The order of levels in a Coulomb-plus-quadratic potential in three dimensions

(a) A particle in three dimensions has H = −∇² + V with V = 9r² + 4/r (ħ²/2m = 1). Let E(n, ℓ) be the level with n radial nodes and angular momentum ℓ ≥ 0. Place E(1, 2) among the nodeless levels E(0, ℓ).
(b) As in (a), with V = 9r² + 10/r.

Bounds are rounded outwards (lower ones down, upper ones up). Percentages come from the rounded numbers as printed.

(a) Sector ℓ = 2. Writing ψ = r²Yf(r), with Y a spherical harmonic, makes f a radial function in 7 dimensions, with ∇²f = f″ + 6f′/r and weight r⁶. The harmonic potential V₀ = 196r²/25 has levels eₙ = (14/5)(4n + 7). Since
  r(V − V₀ − 5) = 29r³/25 − 5r + 4 = (r − 6/5)²(29r/25 + 2777/1000) + (7/1000)(r − 2/5)² ≥ 0
min–max gives E(1, 2) ≥ 154/5 + 5 = 179/5.

Take φ = r^(9/2) e^(−7r) and the orthogonal χ = (r − 8/7)φ. Matrix elements are taken as (g, Hh) = ∫(g′h′ + Vgh). Averaging over the normalized φ², ⟨rⁿ⁺¹⟩/⟨rⁿ⟩ = (n + 16)/14, so ⟨1/r²⟩ = 14/15, ⟨1/r⟩ = 14/15, ⟨r⟩ = 8/7, ⟨r²⟩ = 68/49, ⟨r³⟩ = 612/343 and ⟨r⁴⟩ = 5814/2401. Then
  (φ, Hφ) = ⟨9r² + 49 − 59/r + 81/(4r²)⟩ = 612/49 + 49 − 826/15 + 189/10 = 7445/294
  (φ, Hχ) = ⟨9r³ − 72r²/7 + 49r − 122 + 2581/(28r) − 162/(7r²)⟩ = 5508/343 − 4896/343 + 56 − 122 + 2581/30 − 108/5 = 2239/10290
  (χ, Hχ) = ⟨9r⁴ − 144r³/7 + 2977r²/49 − 185r + 6863/28 − 6548/(49r) + 1296/(49r²)⟩ = 52326/2401 − 88128/2401 + 202436/2401 − 1480/7 + 6863/28 − 13096/105 + 864/35 = 438287/144060
  ‖χ‖² = ⟨r² − 16r/7 + 64/49⟩ = 68/49 − 128/49 + 64/49 = 4/49
The Ritz values solve (E − 7445/294)(E − 438287/11760) = 5013121/8643600, so E(0, 2) ≤ 736087/23520 − √((46829/7840)² + 5013121/8643600) < 25.28 and E(1, 2) ≤ 736087/23520 + √((46829/7840)² + 5013121/8643600) < 37.32.

Sector ℓ = 3, where ψ = r³f(r) times a harmonic and the weight is r⁸. The state f = e^(−a²r²/2) has ⟨rⁿ⁺²⟩/⟨rⁿ⟩ = (n + 9)/(2a²) and ⟨r⟩ = 128/(35√π·a), and kinetic energy 9a²/2. So ⟨H⟩ = 9a²/2 + 81/(2a²) + 128a/(35√π), which has a minimum near a = 1.68, and a = 5/3 gives E(0, 3) ≤ 25/2 + 729/50 + 128/(21√π) < 30.52.

Sector ℓ = 5, where ψ = r⁵f(r) times a harmonic and the weight is r¹². Here H ≥ inf U with U = V + div W − W² and div W = W′ + 12W/r. For W = 23r/8,
  div W = 299/8 and W² = 529r²/64
  U = 47r²/64 + 299/8 + 4/r
  r(U − 125/3) = 47r³/64 − 103r/24 + 4 = (r − 4/3)²(47r/64 + 23/384) + (243/128)(r − 116/81)² ≥ 0
so E(0, 5) ≥ 125/3 > 41.66.

So E(0, 3) < E(1, 2) < E(0, 5), with 35.80 ≤ E(1, 2) ≤ 37.32, a width of 13% of its numerical height above E(0, 2). These bounds don't place E(0, 4). Numerically (uncertified), E(1, 2) ≈ 36.792, E(0, 2) ≈ 25.054, E(0, 3) ≈ 30.509, E(0, 4) ≈ 36.135 and E(0, 5) ≈ 41.859.

(b) Sector ℓ = 2. Writing ψ = r²Yf(r), with Y a spherical harmonic, makes f a radial function in 7 dimensions, with ∇²f = f″ + 6f′/r and weight r⁶. Let ξ = P exp(−∫W dr) have one node. States that vanish at ξ's node form a subspace of codimension one, on which Barta's argument works on each side, so E(1, 2) ≥ inf U with U = Hξ/ξ = V + div W − W² + (2WP′ − ∇²P)/P and div W = W′ + 6W/r. W is chosen to cancel the pole, and primes mean d/dr. Take P = r − 6/5 and W = 3r − 11/10. Then
  2WP′ − ∇²P = 6r − 11/5 − 6/r = (6 + 5/r)(r − 6/5)
  V + div W − W² = 33r/5 + 1979/100 + 17/(5r)
  U = 33r/5 + 2579/100 + 42/(5r)
  r(U − 325/8) = 33r²/5 − 2967r/200 + 42/5 = (33/5)(r − 9/8)² + 3r/200 + 3/64 ≥ 0
so E(1, 2) ≥ 325/8 > 40.62.

Take φ = r⁵ e^(−7r) and the orthogonal χ = (r − 17/14)φ. Averaging over the normalized φ², ⟨rⁿ⁺¹⟩/⟨rⁿ⟩ = (n + 17)/14, so ⟨1/r²⟩ = 49/60, ⟨1/r⟩ = 7/8, ⟨r⟩ = 17/14, ⟨r²⟩ = 153/98, ⟨r³⟩ = 2907/1372 and ⟨r⁴⟩ = 14535/4802. Then
  (φ, Hφ) = ⟨9r² + 49 − 60/r + 25/r²⟩ = 1377/98 + 49 − 105/2 + 245/12 = 18209/588
  (φ, Hχ) = ⟨9r³ − 153r²/14 + 49r − 253/2 + 720/(7r) − 425/(14r²)⟩ = 26163/1372 − 23409/1372 + 119/2 − 253/2 + 90 − 595/24 = 1775/8232
  (χ, Hχ) = ⟨9r⁴ − 153r³/7 + 12205r²/196 − 193r + 7587/28 − 7905/(49r) + 7225/(196r²)⟩ = 130815/4802 − 444771/9604 + 1867365/19208 − 3281/14 + 7587/28 − 7905/56 + 1445/48 = 426353/115248
  ‖χ‖² = ⟨r² − 17r/7 + 289/196⟩ = 153/98 − 289/98 + 289/196 = 17/196
The Ritz values solve (E − 18209/588)(E − 426353/9996) = 3150625/5877648, so E(0, 2) ≤ 122651/3332 − √((14600/2499)² + 3150625/5877648) < 30.93 and E(1, 2) ≤ 122651/3332 + √((14600/2499)² + 3150625/5877648) < 42.70.

Sector ℓ = 3, where ψ = r³f(r) times a harmonic and the weight is r⁸. The state f = e^(−a²r²/2) has ⟨rⁿ⁺²⟩/⟨rⁿ⟩ = (n + 9)/(2a²) and ⟨r⟩ = 128/(35√π·a), and kinetic energy 9a²/2. So ⟨H⟩ = 9a²/2 + 81/(2a²) + 64a/(7√π), which has a minimum near a = 1.60, and a = 5/3 gives E(0, 3) ≤ 25/2 + 729/50 + 320/(21√π) < 35.68.

Sector ℓ = 5, where ψ = r⁵f(r) times a harmonic and the weight is r¹². Here H ≥ inf U with U = V + div W − W² and div W = W′ + 12W/r. For W = 8r/3,
  div W = 104/3 and W² = 64r²/9
  U = 17r²/9 + 104/3 + 10/r
  r(U − 227/5) = 17r³/9 − 161r/15 + 10 = (r − 3/2)²(17r/9 + 5/3) + 4(r − 5/4)² + r/60 ≥ 0
so E(0, 5) ≥ 227/5 = 45.4.

So E(0, 3) < E(1, 2) < E(0, 5), with 40.62 ≤ E(1, 2) ≤ 42.70, a width of 18% of its numerical height above E(0, 2). These bounds don't place E(0, 4). Numerically (uncertified), E(1, 2) ≈ 42.204, E(0, 2) ≈ 30.751, E(0, 3) ≈ 35.549, E(0, 4) ≈ 40.692 and E(0, 5) ≈ 46.046.